Is there a complete gap above band 1 of an oblique lattice with plane group p2?

An atom in the infinite continuum has H = −∇² + V with

V = 2.5 cos x − 1.5 cos(x + y).

The coordinates are the phases bᵢ·r of the cell's reciprocal basis, so ∇² = ∂x² + 0.5∂x∂y + 2∂y², with energies in units of ħ²b₁²/2m. Reciprocal vectors G = (h, j) have integer entries, and |G|² = h² + 0.5hj + 2j². Bound Δ = min E₂(k) − max E₁(k), over the whole Brillouin zone of the primitive cell. Γ is the point k = 0.

Bounds are rounded outwards (lower ones down, upper ones up), and squared distances are rounded up. Percentages and bounds on Δ come from the printed numbers, unless marked “before rounding” or “by slope”.

Term by term, V ≥ v = −(2.5×1 + 1.5×1) = −4. Treated as separate oscillators (uncertified), the wells give Δ ≈ 1.5.

well at (in units of π) | per primitive cell | V | curvatures κ | quanta √(2κ) | lowest level
(1, 1) | 1 | −4.00 | 1.09, 6.66 | 1.48, 3.65 | −1.44

Symmetry and time reversal leave 1/2 of the zone, a polygon with corners (4/31, −16/31), (−4/31, 16/31), (19/31, −14/31), (12/31, 14/31) and (12/31, −17/31), where |k|² ≤ 20/31. Plane waves up to a cutoff give upper bounds. On the rest H(k) ≥ d(G) = (|G| − |k|max)² − 4. If every d exceeds −0.1, subtracting Σ V|G⟩⟨G|V/(d + 0.1) over them (Schur) gives a lower matrix, whose levels below −0.1 are lower bounds at every k. Where a coarse search puts the edges, the two matrices give:

G² up to | waves | least d | E₁ at (1/2, −1/2) | E₂ at (0, 1/2)
5 | 13 | (√7 − 0.803)² − 4 ≈ −0.6 | ≤ −1.543, no lower bound | ≤ −0.692, no lower bound
10 | 27 | (√12.5 − 0.803)² − 4 ≈ 3.5 | [−1.668, −1.640] | [−0.787, −0.772]
20.5 | 51 | (√22.5 − 0.803)² − 4 ≈ 11.5 | [−1.64825, −1.64809] | [−0.77732, −0.77702]
41 | 97 | (√45 − 0.803)² − 4 ≈ 30.9 | [−1.648186, −1.648185] | [−0.777227, −0.777225]

With 97 waves, the symmetry points and corners show that Δ ≤ −0.777 + 1.649 = 0.872:

k | levels for V = 0 | E₁ | E₂
Γ | 0, 1 (×2) | [−1.805, −1.804] | [−0.225, −0.224]
(1/2, 0) | 1/4 (×2) | [−1.804, −1.803] | [−0.241, −0.240]
(0, 1/2) | 1/2 (×2) | [−1.650, −1.649] | [−0.778, −0.777]
(1/2, −1/2) | 5/8 (×2) | [−1.649, −1.648] | [−0.777, −0.776]
(4/31, −16/31) | 16/31 (×2) | [−1.650, −1.649] | [−0.776, −0.775]
(19/31, −14/31) | 20/31 (×3) | [−1.654, −1.653] | [−0.765, −0.764]

In between, use that H(k) − |k|² is affine in k. Cut the domain into six cells and freeze the lowest state of each centre. Its energy is at least E₁ and convex in k, so the corners prove E₁ ≤ −1.393:

corners | top Ritz value there
(0, 0), (−4/31, 16/31), (12/31, 14/31) | −1.629, −1.508, −1.495
(4/31, −16/31), (0, 0), (8/31, −1/31) | −1.414, −1.767, −1.753
(4/31, −16/31), (19/31, −14/31), (8/31, −1/31) | −1.483, −1.549, −1.664
(4/31, −16/31), (19/31, −14/31), (12/31, −17/31) | −1.586, −1.578, −1.645
(8/31, −1/31), (0, 0), (12/31, 14/31) | −1.778, −1.726, −1.432
(8/31, −1/31), (19/31, −14/31), (12/31, 14/31) | −1.774, −1.408, −1.393

For E₂, cut the domain afresh, and in each cell add to the lower matrix a large multiple of the projector on the centre's lowest state. That has rank one, so the least eigenvalue μ is still at most E₂. For any point c, μ − |k − c|² is concave in k, so its least value at the corners bounds the whole cell. With rounded entries this gives E₂ ≥ −1.348:

corners | μ there | c | squared distance to c | least difference
(0, 0), (−4/31, 16/31), (12/31, 14/31) | −0.249, −0.906, −0.776 | (0, 0.5) | 0.500, 0.017, 0.146 | −0.923
(4/31, −16/31), (0, 0), (8/31, −1/31) | −0.957, −0.257, −0.242 | (4/31, −16/31) | 0, 0.517, 0.517 | −0.957
(4/31, −16/31), (19/31, −14/31), (8/31, −1/31) | −0.834, −0.833, −0.314 | (0.37, −0.48) | 0.066, 0.065, 0.389 | −0.900
(4/31, −16/31), (19/31, −14/31), (12/31, −17/31) | −0.779, −0.766, −0.772 | (0.36, −0.49) | 0.058, 0.072, 0.007 | −0.838
(8/31, −1/31), (0, 0), (12/31, 14/31) | −0.253, −0.232, −0.855 | (0.38, 0.44) | 0.490, 0.616, 0.001 | −0.856
(8/31, −1/31), (19/31, −14/31), (12/31, 14/31) | −0.252, −0.960, −0.935 | (0.5, −0.01) | 0.063, 0.378, 0.413 | −1.348

Conversely, E₁ ≥ −1.648186 at (1/2, −1/2) and E₂ ≤ −0.777225 at (0, 1/2), so Δ ≤ 0.870961. The slack is the distance to that, as a share of its size. Now bisect the worst cell repeatedly, each half keeping its parent's bound if that is better. Here the corner values and distances aren't rounded. For comparison, the last column uses only that √(E + 4) has slope at most 1 in k, with at least as many cells.

cells | max E₁ ≤ | min E₂ ≥ | Δ ≥ | slack | time | Δ ≥, by slope
3 + 3 | −1.112 | −1.563 | −0.451 | 152% | 37 ms | −4.990
6 + 6 | −1.393 | −1.343 | 0.050 | 94% | 93 ms | −2.878
24 + 24 | −1.578 | −0.836 | 0.742 | 15% | 0.4 s | −0.701
100 + 100 | −1.6428 | −0.7806 | 0.8622 | 1.0% | 1.8 s | 0.283
400 + 400 | −1.648147 | −0.777233 | 0.870914 | 0.0054% | 7.0 s | 0.636

So 0.870914 ≤ Δ ≤ 0.870961, and the gap is complete. Before rounding, the cutoff's uncertainty in the two levels behind the upper bound makes up under 1% of this interval. Discarding the cells whose bounds rule them out puts the minimum within 0.15 of (0, 1/2), up to symmetry. The oscillator estimate is about 1.7 times the gap.

The same proof at other depths gives:

V scaled by | max E₁ | min E₂ | Δ
0.25 | [0.266, 0.267] | [0.363, 0.367] | [0.096, 0.101]
0.5 | [−0.315, −0.314] | [0.056, 0.061] | [0.370, 0.376]
0.75 | [−0.961, −0.960] | [−0.331, −0.330] | [0.629, 0.631]
1 | [−1.648186, −1.648147] | [−0.777233, −0.777225] | [0.870914, 0.870961]